Spin conditions in density-matrix bounds: silanol (H₃SiOH) with Si–O at 2.8 Å, (6e, 6o)

The model geometry is Cs, with these bond lengths in Å: Si–O 1.66; O–H1 0.96; Si–H2, Si–H3 1.49; Si–H4 1.48. Angles: H4–Si–O 106°, H2–Si–O 112°, H1–O–Si 120°. Dihedrals: H2–Si–O–H1 61°, H4–Si–O–H1 180°. From there Si–O is set to 2.8 Å, the pieces moving rigidly. H is the Coulomb Hamiltonian of 6 electrons in the 6 natural orbitals of a CASSCF/cc-pVDZ solution, averaged equally over ³A′ and ¹A′, with 10 inner orbitals (7 a′, 3 a″) kept full. This finite model is defined by its integrals in double precision, and its lower bounds say nothing about the continuum.

Orbitals (Cs labels; main atomic weights):
1 (a′): σ(Si–H4); H4 1s 53%, Si 3p 32%
2 (a′): σ(O–H1); O 2p 65%, H1 1s 29%
3 (a′): σ(Si–O); O 2p 60%, Si 3p 32%
4 (a′): σ*(Si–O); Si 3p 45%, O 2p 40%
5 (a′): σ*(O–H1); H1 1s 60%, O 2p 23%
6 (a′): σ*(Si–H4); H4 1s 42%, Si 3p 37%

The determinant Φ with occupations |221100⟩ and unpaired spins up lies at −365.9962 hartree. E is H's lowest triplet eigenvalue, in millihartree (mEh) from there, and −E will be called the correlation energy. How much does each way of imposing the spin tighten the lower bound, and can the bounds order the triplet and the singlet of this H?

Energy bounds are rounded outwards (lower ones down, upper ones up). The gaps and percentages that follow come from the printed numbers, and are rounded up where marked ≤.

⟨H⟩ is linear in the one- and two-electron density matrices (the moments), so its minimum under conditions that every state obeys is a lower bound, here certified in interval arithmetic. The minimizing moments are called the optimum. With annihilators a, occupations n = a†a and their total N, ⟨B†B⟩ ≥ 0 for any linear combination B of monomials aa (D), a†a† (Q) or a†a (G). For aaa (T1) or a†aa (T2), the three-electron terms cancel in ⟨B†B + BB†⟩ ≥ 0. T2′ is ⟨B†B + CC†⟩ ≥ 0, where C is of type a†aa and B adds single annihilators to it.

Full CI (189 ³A′ functions) gives a state Ψ with the leading weights |221100⟩ 0.978, |201120⟩ 0.010, |021102⟩ 0.0083, |211110⟩ 0.00098, |021201⟩ 0.00050, |212010⟩ 0.00035 and occupations 1.980, 1.977, 1.000, 1.000, 0.023, 0.019. Ψ proves E ≤ −36.941 and is numerically exact, so a lower bound's gap to that is its own slack. The lowest singlet (¹A′, led by |222000⟩ 0.800, |220200⟩ 0.176) is at most −77.482, the lowest quintet (⁵A′, led by |121101⟩ 0.969, |101121⟩ 0.010) is at most 507.3 and the lowest septet (⁷A′, led by |111111⟩ 1.00) is at most 1268.0.

With only ⟨X(N − 6)⟩ = 0, for X = 1 or a†a, every spin is admitted, so the singlet caps the bound at −77.482. ⟨X(S_z − 1)⟩ = 0 admits every S ≥ 1. ⟨S²⟩ = 2 on spin-averaged moments admits mixtures, such as 2/3 singlet and 1/3 quintet (2/3×0 + 1/3×6 = 2). Those trial states give 2/3×(−77.482) + 1/3×507.3 ≈ 117.4, which is above E, so this mixture does no harm. One can also fix ⟨S²⟩ together with any S_z of the triplet. In the top component, S_z = 1, which is Ψ's and has 4 ↑ and 2 ↓ electrons, ⟨S₋S₊⟩ = 2 − 1×2 = 0, so ⟨XS₊⟩ = 0 as well.

Lower bounds on E, with gaps over the correlation energy:
imposed | moments | DQG | DQG+T1 | DQG+T1+T2′ | seconds | ⟨S²⟩ at DQG
no spin | 372 | −81.3 (120%) | −78.0 (111%) | −77.6 (110%) | 0.09/0.2/1.2 | 0.01
S², averaged | 372 | −40.69 (10%) | −37.135 (0.53%) | −36.964 (0.062%) | 0.09/0.2/1.2 | 2.00
S_z = 1 alone | 948 | −36.977 (0.097%) | −36.945 (0.011%) | −36.942 (≤ 0.0028%) | 0.6/1/7.6 | 2.00
S², S_z = 0 | 948 | −40.60 (9.9%) | −37.032 (0.25%) | −36.953 (0.032%) | 0.5/0.9/6.4 | 2.00
S², S_z = 1, S₊ | 948 | −36.973 (0.087%) | −36.945 (0.011%) | −36.942 (≤ 0.0028%) | 0.5/1.0/7.0 | 2.00

The top component closes 99.1% of the averaged DQG gap. In a true triplet, the projection theorem gives that component's n↑, n↓ = n/2 ± 1/2 ⟨s·S⟩ for an orbital with occupation n and spin s. At the DQG optima (uncertified):
orbital | n↑, n↓ in Ψ | top component | averaged n | averaged ⟨s·S⟩ | implied n↑, n↓
1 | 0.990, 0.990 | 0.990, 0.990 | 1.977 | 0.011 | 0.994, 0.983
2 | 0.989, 0.988 | 0.989, 0.988 | 1.973 | 0.010 | 0.992, 0.982
3 | 0.999, 0.001 | 0.999, 0.001 | 1.030 | 0.979 | 1.005, 0.026
4 | 0.999, 0.001 | 0.999, 0.001 | 0.971 | 0.979 | 0.975, −0.004
5 | 0.012, 0.011 | 0.012, 0.011 | 0.027 | 0.010 | 0.019, 0.009
6 | 0.010, 0.009 | 0.010, 0.009 | 0.023 | 0.011 | 0.017, 0.006
No triplet has n₃↑ = 1.005 or n₄↓ = −0.004.

Even in the top component, the DQG optimum violates T1, for example on orbitals 1 [σ(Si–H4)], 5 [σ*(O–H1)] and 6 [σ*(Si–H4)]. For B = a₆↑a₅↑a₁↓ (braces are anticommutators), {B†, B} = n₁↓n₅↑n₆↑ + (1−n₁↓)(1−n₅↑)(1−n₆↑) = 1 − n₁↓ − n₅↑ − n₆↑ + n₁↓n₅↑ + n₁↓n₆↑ + n₅↑n₆↑ has the mean 0.00008 in Ψ, but −0.00020 in that optimum. Alone, this inequality gains next to nothing.

There too, the DQG optimum violates T2, for example on orbitals 1 [σ(Si–H4)], 2 [σ(O–H1)], 5 [σ*(O–H1)] and 6 [σ*(Si–H4)]. Take B₁ = a†₂↑a₅↑a₁↓ and B₂ = a†₂↑a₆↑a₁↓.
rounded mean of | Ψ | DQG
{B₁†, B₁} = n₁↓(1−n₂↑)n₅↑ + (1−n₁↓)n₂↑(1−n₅↑) = n₂↑ − n₁↓n₂↑ + n₁↓n₅↑ − n₂↑n₅↑ | 0.02036 | 0.01589
{B₂†, B₂} = n₁↓(1−n₂↑)n₆↑ + (1−n₁↓)n₂↑(1−n₆↑) | 0.00023 | 0.00001
{B₁†, B₂} = [n₁↓(1−n₂↑) − (1−n₁↓)n₂↑]a†₅↑a₆↑ = (n₁↓ − n₂↑)a†₅↑a₆↑ | 0.00172 | 0.00135
In the last column the cross term's size exceeds the Cauchy–Schwarz limit √(0.01589×0.00001) = 0.00040. For B = B₁ − 8B₂, ⟨B†B + BB†⟩ = 0.01589 + 64×0.00001 − 16×0.00135 = −0.00507, against 0.00756 in Ψ. Alone, this 2×2 block gains next to nothing.

With averaged moments, the DQG optimum violates T1, for example on orbitals 2 [σ(O–H1)], 3 [σ(Si–O)] and 5 [σ*(O–H1)]. For B = a₅↑a₃↓a₂↑, {B†, B} = n₂↑n₃↓n₅↑ + (1−n₂↑)(1−n₃↓)(1−n₅↑) = 1 − n₂↑ − n₃↓ − n₅↑ + n₂↑n₃↓ + n₂↑n₅↑ + n₃↓n₅↑ has the mean 0.001 in the averaged Ψ, but −0.003 in that optimum.

The singlet is bounded with averaged moments and ⟨S²⟩ = 0. With the top component's bounds and the two trial energies, that encloses its height above the triplet.
conditions | singlet ≥ | at least | at most
DQG | −81.09 | −81.09 − (−36.941) = −44.149 | −77.482 − (−36.973) = −40.509
DQG+T1 | −77.962 | −77.962 − (−36.941) = −41.021 | −77.482 − (−36.945) = −40.537
DQG+T1+T2′ | −77.534 | −77.534 − (−36.941) = −40.593 | −77.482 − (−36.942) = −40.540
DQG proves that the singlet is the lower of the two in these orbitals, and the last rung pins the splitting to a width of 0.053, or 0.13% of the trial energies' difference.